Proving Temple's hypothesis for ¹Σ⁺, ³Σ⁺ and ³Π in Li₂H₂⁶⁺ (line with spacings R, 2R/3 and R, R = 1.25 bohr)

Two electrons move in the continuum around fixed nuclei: Li(1), Li(2), H(1) and H(2) lie on a line in that order, with spacings R, 2R/3 and R, where R = 1.25. In atomic units Ĥ = h₁ + h₂ + 1/r₁₂, with h = −∇²/2 − 3/r_Li(1) − 3/r_Li(2) − 1/r_H(1) − 1/r_H(2). Energies omit the nuclear repulsion, 3/0.8333 + 1/1.25 + 9/1.25 + 2·3/2.0833 + 3/3.3333 ≈ 15.380. The point group is C∞v, of whose rotations about the z axis only multiples of 45° are used to sort the states. In each of the sectors ¹Σ⁺ (totally symmetric), ³Σ⁺ and ³Π (transforming like x), the levels are E₀ ≤ E₁ ≤ …, with each multiplet counted once. How much repulsion must a bound on E₁ keep for Temple's inequality to bound E₀?

Bounds are rounded outwards (lower ones and ρ down, upper ones up). Gaps and widths come from the printed numbers, and the gaps are rounded up.

For a normalized ψ of K symmetrized correlated Gaussians, λ = ⟨Ĥ⟩ is an upper bound and r = (Ĥ − λ)ψ is the residual. If λ < ρ ≤ E₁, then (Ĥ − E₀)(Ĥ − ρ) ≥ 0, which gives Temple's E₀ ≥ λ − ‖r‖²/(ρ − λ). Even with half its kinetic energy, h is certified to stay above −14.5. So with T the electrons' kinetic energy and any s > 0, Ĥ + c ≥ (T + s)/2 for c = 29 + s/2. Dividing the product by Ĥ + c discounts the residual's short wavelengths, and gives the weighted bound E₀ ≥ λ − μ(ρ + c)/(ρ − λ) for a certified μ ≥ 2⟨r|(T + s)⁻¹|r⟩. Both norms are rounded up far enough to cover the rounding of λ.

The states of h below −1.45 are counted by the eigenvalues above 1 of its Birman–Schwinger kernel. Expanding that in 2024 Sturmians, with a bound on the rest, shows that eigenvalue number 32 is at most 0.977, so there are only 31: 11×σ + 6×π + 3×δ + φ. Gaussian orbitals |i⟩ approximate those, and 6×σ + 3×π + δ more, marked °, allow for correlation. Bounds on their residuals prove h ≥ Σ eᵢ|i⟩⟨i| − 1.45(1 − P), where P projects on all 45. These are the main ones used below, with their radius about the centre of charge, their mean inverse distance from each kind of centre (which shows where they sit) and their e:

orbital | √⟨r²⟩ | ⟨1/r_Li(1)⟩ | ⟨1/r_Li(2)⟩ | ⟨1/r_H(1)⟩ | ⟨1/r_H(2)⟩ | e
1σ | 0.686 | 1.16 | 2.67 | 1.06 | 0.45 | −8.719
2σ | 1.15 | 2.68 | 1.29 | 0.69 | 0.35 | −7.438
3σ | 1.37 | 0.63 | 1.10 | 1.58 | 0.81 | −4.544
1π | 1.25 | 0.80 | 1.01 | 0.72 | 0.41 | −4.272
4σ | 1.5 | 0.86 | 0.97 | 0.66 | 0.39 | −3.540
5σ | 2.1 | 0.76 | 0.63 | 0.57 | 0.67 | −3.158
2π | 1.7 | 0.76 | 0.71 | 0.68 | 0.44 | −3.129
6σ | 2.3 | 0.61 | 0.64 | 0.62 | 0.86 | −2.765
3π | 2.4 | 0.47 | 0.60 | 0.51 | 0.42 | −2.391
5π | 3.2 | 0.43 | 0.43 | 0.41 | 0.31 | −1.804
8π° | 2.2 | 0.80 | 0.90 | 0.80 | 0.41 | −0.777

Without repulsion a configuration has its bare energy, the sum of its e. A state with an electron outside P is only known to lie above −8.719 − 1.45 = −10.169, a ceiling on every bound from these orbitals. Bazley's projection restores part of the repulsion: by Cauchy–Schwarz, 1/r₁₂ is at least the operator that is (Q r₁₂ Q)⁻¹ on a set Q of configurations and 0 elsewhere, so that replacement lowers every level. A bound is set either by an eigenvalue of the matrix inside Q or by something left outside. Q starts from the lowest two configurations. Each later step adds the lowest one outside if that holds the bound down, and otherwise the one that gains most at that step. The first few give a certificate: with their bare energies D on a diagonal and a rounded matrix M ≥ Q r₁₂ Q, completing squares in D + M⁻¹ − x leaves as many negative ones as there are eigenvalues below x. That is done with the exact M⁻¹ and shown rounded, without terms under 0.0005, and rounding M and x can leave it a little below the table's row for the same configurations. The conclusions use each table's last row, and not these short certificates. Each table also shows how far below λ the two bounds on E₀ fall with that ρ, rounded up.

¹Σ⁺ has 17·18/2 (σ⊗σ) + 9·10/2 (π⊗π) + 4·5/2 (δ⊗δ) + 1·2/2 (φ⊗φ) = 209 configurations. With K = 256 (56 s), λ = −16.028294, ‖r‖² = 0.610, s = 5, c = 31.5 and μ = 1.12×10⁻⁵.

added to Q | its bare energy | ρ set by | ρ | ρ − λ | Temple gap | weighted gap
nothing |  | 1σ 2σ | −16.157 | −0.128706 | no bound | no bound
(1σ)² | −8.719 − 8.719 = −17.438 | 1σ 2σ | −16.157 | −0.128706 | no bound | no bound
1σ 2σ | −8.719 − 7.438 = −16.157 | Q's matrix | −14.994 | 1.034294 | 0.590 | 0.000179
1σ 5σ | −8.719 − 3.158 = −11.877 | Q's matrix | −14.980 | 1.048294 | 0.582 | 0.000177
1σ 4σ | −8.719 − 3.540 = −12.259 | Q's matrix | −14.965 | 1.063294 | 0.574 | 0.000175
2σ 4σ | −7.438 − 3.540 = −10.978 | Q's matrix | −14.950 | 1.078294 | 0.566 | 0.000172
1σ 6σ | −8.719 − 2.765 = −11.484 | Q's matrix | −14.941 | 1.087294 | 0.562 | 0.000171
all 209 |  | Q's matrix | −14.800 | 1.228294 | 0.497 | 0.000153

In this order it takes two configurations to lift ρ above λ. For the first three, with x = −14.982:

rows of M | rows of M⁻¹, to four decimals | diagonal of D + M⁻¹ − x
0.855  −0.206  0.073 | 1.2344  0.2621  −0.0190 | −1.2216
−0.206  0.956  −0.195 | 0.2621  1.1224  0.0975 | −0.0526
0.073  −0.195  2.049 | −0.0190  0.0975  0.4980 | 3.6030

The quadratic form is about 3.603(v₃ − 0.005v₁ + 0.027v₂)² − 1.222(v₁ − 0.215v₂)² + 0.0012v₂². Outside Q nothing is below (2σ)² at −14.876, so E₁ ≥ −14.982, against the table's −14.980.

³Σ⁺ has 17·16/2 (σ⊗σ) + 9·8/2 (π⊗π) + 4·3/2 (δ⊗δ) = 178 configurations. With K = 256 (48 s), λ = −15.3498369, ‖r‖² = 0.518, s = 5, c = 31.5 and μ = 5.16×10⁻⁶.

added to Q | its bare energy | ρ set by | ρ | ρ − λ | Temple gap | weighted gap
nothing |  | 1σ 3σ | −13.263 | 2.0868369 | 0.249 | 0.0000451
1σ 2σ | −8.719 − 7.438 = −16.157 | 1σ 3σ | −13.263 | 2.0868369 | 0.249 | 0.0000451
1σ 3σ | −8.719 − 4.544 = −13.263 | Q's matrix | −12.589 | 2.7608369 | 0.188 | 0.0000354
1σ 6σ | −8.719 − 2.765 = −11.484 | Q's matrix | −12.576 | 2.7738369 | 0.187 | 0.0000353
2σ 3σ | −7.438 − 4.544 = −11.982 | Q's matrix | −12.566 | 2.7838369 | 0.187 | 0.0000351
1σ 5σ | −8.719 − 3.158 = −11.877 | Q's matrix | −12.561 | 2.7888369 | 0.186 | 0.0000351
3σ 4σ | −4.544 − 3.540 = −8.084 | Q's matrix | −12.558 | 2.7918369 | 0.186 | 0.0000351
all 178 |  | Q's matrix | −12.514 | 2.8358369 | 0.183 | 0.0000346

Dropping the repulsion already gives ρ > λ. For the first three, with x = −12.577:

rows of M | rows of M⁻¹, to four decimals | diagonal of D + M⁻¹ − x
1.383  −0.028  −0.098 | 0.7259  0.0204  0.0336 | −2.8541
−0.028  1.484  −0.295 | 0.0204  0.6921  0.0899 | 0.0061
−0.098  −0.295  2.294 | 0.0336  0.0899  0.4489 | 1.5419

The quadratic form is about −2.854(v₁ − 0.007v₂ − 0.012v₃)² + 1.542(v₃ + 0.058v₂)² + 0.0010v₂². Outside Q nothing is below 1σ 4σ at −12.259, so E₁ ≥ −12.577, against the table's −12.576.

³Π has 17·9 (σ⊗π) + 9·4 (π⊗δ) + 4·1 (δ⊗φ) = 193 configurations. With K = 256 (80 s), λ = −12.16954, ‖r‖² = 0.444, s = 10, c = 34 and μ = 6.52×10⁻⁵. This ψ also reaches ³Φ, which Bazley's bound puts above −10.169.

added to Q | its bare energy | ρ set by | ρ | ρ − λ | Temple gap | weighted gap
nothing |  | 1σ 2π | −11.848 | 0.32154 | 1.39 | 0.00450
1σ 1π | −8.719 − 4.272 = −12.991 | 1σ 2π | −11.848 | 0.32154 | 1.39 | 0.00450
1σ 2π | −8.719 − 3.129 = −11.848 | 2σ 1π | −11.710 | 0.45954 | 0.967 | 0.00317
2σ 1π | −7.438 − 4.272 = −11.710 | Q's matrix | −11.275 | 0.89454 | 0.497 | 0.00166
1σ 5π | −8.719 − 1.804 = −10.523 | Q's matrix | −11.262 | 0.90754 | 0.490 | 0.00164
1σ 8π° | −8.719 − 0.777 = −9.496 | Q's matrix | −11.250 | 0.91954 | 0.483 | 0.00162
2σ 3π | −7.438 − 2.391 = −9.829 | Q's matrix | −11.247 | 0.92254 | 0.482 | 0.00161
all 193 |  | Q's matrix | −11.226 | 0.94354 | 0.471 | 0.00158

Dropping the repulsion already gives ρ > λ. For the first three, with x = −11.276:

rows of M | rows of M⁻¹, to four decimals | diagonal of D + M⁻¹ − x
1.378  −0.042  −0.074 | 0.7284  0.0210  0.0380 | −0.9866
−0.042  1.718  −0.146 | 0.0210  0.5875  0.0582 | 0.0155
−0.074  −0.146  1.501 | 0.0380  0.0582  0.6738 | 0.2398

The quadratic form is about −0.987(v₁ − 0.021v₂ − 0.038v₃)² + 0.241(v₃ + 0.245v₂)² + 0.0016v₂². Outside Q nothing is below 1σ 3π at −11.110, so E₁ ≥ −11.276, against the table's −11.275.

Below, E₀ is enclosed by λ and the smallest gap. Separate Ritz calculations bound E₁ from above. The width of E₀'s enclosure is given relative to the ionization energy (the ion's ground energy, from a separate trial function, less this level's upper bound: −8.713 + 16.028 = 7.315 for ¹Σ⁺, −8.713 + 15.349 = 6.636 for ³Σ⁺, −8.713 + 12.169 = 3.456 for ³Π).

sector | leading configurations of E₀ → E₁ (uncertified) | E₀ | width | E₁ | E₁ − E₀
¹Σ⁺ | (1σ)² (88%) → 1σ 2σ (86%) | [−16.028447, −16.028294] | 0.0021% | [−14.8, −14.677] | [1.228, 1.352]
³Σ⁺ | 1σ 2σ (over 99%) → 1σ 3σ (96%) | [−15.3498715, −15.3498369] | 0.00052% | [−12.514, −12.493] | [2.835, 2.857]
³Π | 1σ 1π (98%) → 1σ 2π (91%) | [−12.17112, −12.16954] | 0.046% | [−11.226, −11.207] | [0.943, 0.965]

The second Ritz value of ψ's Gaussians, −12.470 in ³Σ⁺ and −11.184 in ³Π, is above E₁ and would be a false ρ. The lowest triplet is ³Σ⁺, as the same methods give ³Π ≥ −12.17112, ³Δ ≥ −10.760 and at least −10.169 in every other sector.